Bounds without integrals for a well with exponential walls

(a) A particle on the line has H = −d²/dx² + V with V = (1/4)e^(−2x) + e^(2x) (ħ²/2m = 1). E₀ is its lowest energy. Enclose E₀ between the extremes of local energies.
(b) As in (a), with V = (1/4)e^(−2x) + 4e^(2x).
(c) As in (a), with V = (1/4)e^(−2x) + 9e^(2x).

Bounds are rounded outwards (lower ones down, upper ones up). Gaps and percentages come from the rounded numbers as printed.

(a) Put y = e^(−x) > 0, so that y′ = −y and V = y²/4 + 1/y².

The positive function φ = exp(−∫W dx) has the local energy U = Hφ/φ = V + W′ − W². Barta's inequality gives E₀ ≥ inf U. If φ has finite energy, its energy is an average of U, so E₀ ≤ sup U too.

With W = ay, U = (1/4 − a²)y² − ay + 1/y², and inf U is largest near a = −0.354. For W = −y/2,
  W′ = y/2 and W² = y²/4
  U = y/2 + 1/y²
  y²(U − 9/8) = y³/2 − 9y²/8 + 1 = (y − 3/2)²(y/2 + 3/8) + 5/32 ≥ 0
so E₀ ≥ 9/8 = 1.125.

With W = by + a/y, U = (1/4 − b²)y² − by − 2ab + a/y + (1 − a²)/y², and inf U is largest near a = 1.00 and b = −0.500. For W = 1/y − y/2,
  W′ = y/2 + 1/y and W² = y²/4 − 1 + 1/y²
  U = y/2 + 1 + 1/y
  y(U − 12/5) = y²/2 − 7y/5 + 1 = (1/2)(y − 7/5)² + 1/50 ≥ 0
so E₀ ≥ 12/5 = 2.4.

The same form can make sup U small instead. For W = 7/(6y) − 7y/12,
  W′ = 7y/12 + 7/(6y) and W² = 49y²/144 − 49/36 + 49/(36y²)
  U = −13y²/144 + 7y/12 + 49/36 + 7/(6y) − 13/(36y²)
  y²(8/3 − U) = 13y⁴/144 − 7y³/12 + 47y²/36 − 7y/6 + 13/36 = (13/144)(y² − 42y/13 + 2)² + y²/468 ≥ 0
so E₀ ≤ 8/3 < 2.667. Here W runs from −∞ to ∞, so φ decays at both ends.

So 2.400 ≤ E₀ ≤ 2.667, a gap of 16% of the zero-point energy (1.63). Numerically (uncertified) E₀ ≈ 2.6338. On the same scale the lower bounds 1.125 and 2.400 miss it by 93% and 14%, and the upper by 2.0%.

(b) Put y = e^(−x) > 0, so that y′ = −y and V = y²/4 + 4/y².

With W = ay, U = (1/4 − a²)y² − ay + 4/y², and inf U is largest near a = −0.250. For W = −y/2,
  W′ = y/2 and W² = y²/4
  U = y/2 + 4/y²
  y²(U − 15/8) = y³/2 − 15y²/8 + 4 = (y − 5/2)²(y/2 + 5/8) + 3/32 ≥ 0
so E₀ ≥ 15/8 = 1.875.

With W = by + a/y, U = (1/4 − b²)y² − by − 2ab + a/y + (4 − a²)/y², and inf U is largest near a = 2.00 and b = −0.500. For W = 2/y − y/2,
  W′ = y/2 + 2/y and W² = y²/4 − 2 + 4/y²
  U = y/2 + 2 + 2/y
  y(U − 4) = y²/2 − 2y + 2 = (1/2)(y − 2)² ≥ 0
so E₀ ≥ 4.

The same form can make sup U small instead. For W = 9/(4y) − 9y/16,
  W′ = 9y/16 + 9/(4y) and W² = 81y²/256 − 81/32 + 81/(16y²)
  U = −17y²/256 + 9y/16 + 81/32 + 9/(4y) − 17/(16y²)
  y²(851/200 − U) = 17y⁴/256 − 9y³/16 + 1379y²/800 − 9y/4 + 17/16 = (17/256)(y² − 72y/17 + 4)² + 9y²/6800 ≥ 0
so E₀ ≤ 851/200 = 4.255. Here W runs from −∞ to ∞, so φ decays at both ends.

So 4.000 ≤ E₀ ≤ 4.255, a gap of 11% of the zero-point energy (2.23). Numerically (uncertified) E₀ ≈ 4.2265. On the same scale the lower bounds 1.875 and 4.000 miss it by 105% and 10%, and the upper by 1.3%.

(c) Put y = e^(−x) > 0, so that y′ = −y and V = y²/4 + 9/y².

With W = ay, U = (1/4 − a²)y² − ay + 9/y², and inf U is largest near a = −0.204. For W = −y/4,
  W′ = y/4 and W² = y²/16
  U = 3y²/16 + y/4 + 9/y²
  y²(U − 16/5) = 3y⁴/16 + y³/4 − 16y²/5 + 9 = (y − 12/5)²(3y²/16 + 23y/20 + 331/425) + (196/425)(y − 219/70)² ≥ 0
so E₀ ≥ 16/5 = 3.2.

With W = by + a/y, U = (1/4 − b²)y² − by − 2ab + a/y + (9 − a²)/y², and inf U is largest near a = 3.00 and b = −0.500. For W = 3/y − y/2,
  W′ = y/2 + 3/y and W² = y²/4 − 3 + 9/y²
  U = y/2 + 3 + 3/y
  y(U − 267/49) = y²/2 − 120y/49 + 3 = (1/2)(y − 120/49)² + 3/2401 ≥ 0
so E₀ ≥ 267/49 > 5.448.

The same form can make sup U small instead. For W = 33/(10y) − 11y/20,
  W′ = 11y/20 + 33/(10y) and W² = 121y²/400 − 363/100 + 1089/(100y²)
  U = −21y²/400 + 11y/20 + 363/100 + 33/(10y) − 189/(100y²)
  y²(2851/500 − U) = 21y⁴/400 − 11y³/20 + 259y²/125 − 33y/10 + 189/100 = (21/400)(y² − 110y/21 + 6)² + 4y²/2625 ≥ 0
so E₀ ≤ 2851/500 = 5.702. Here W runs from −∞ to ∞, so φ decays at both ends.

So 5.448 ≤ E₀ ≤ 5.702, a gap of 9.5% of the zero-point energy (2.68). Numerically (uncertified) E₀ ≈ 5.6795. On the same scale the lower bounds 3.200 and 5.448 miss it by 93% and 8.6%, and the upper by 0.84%.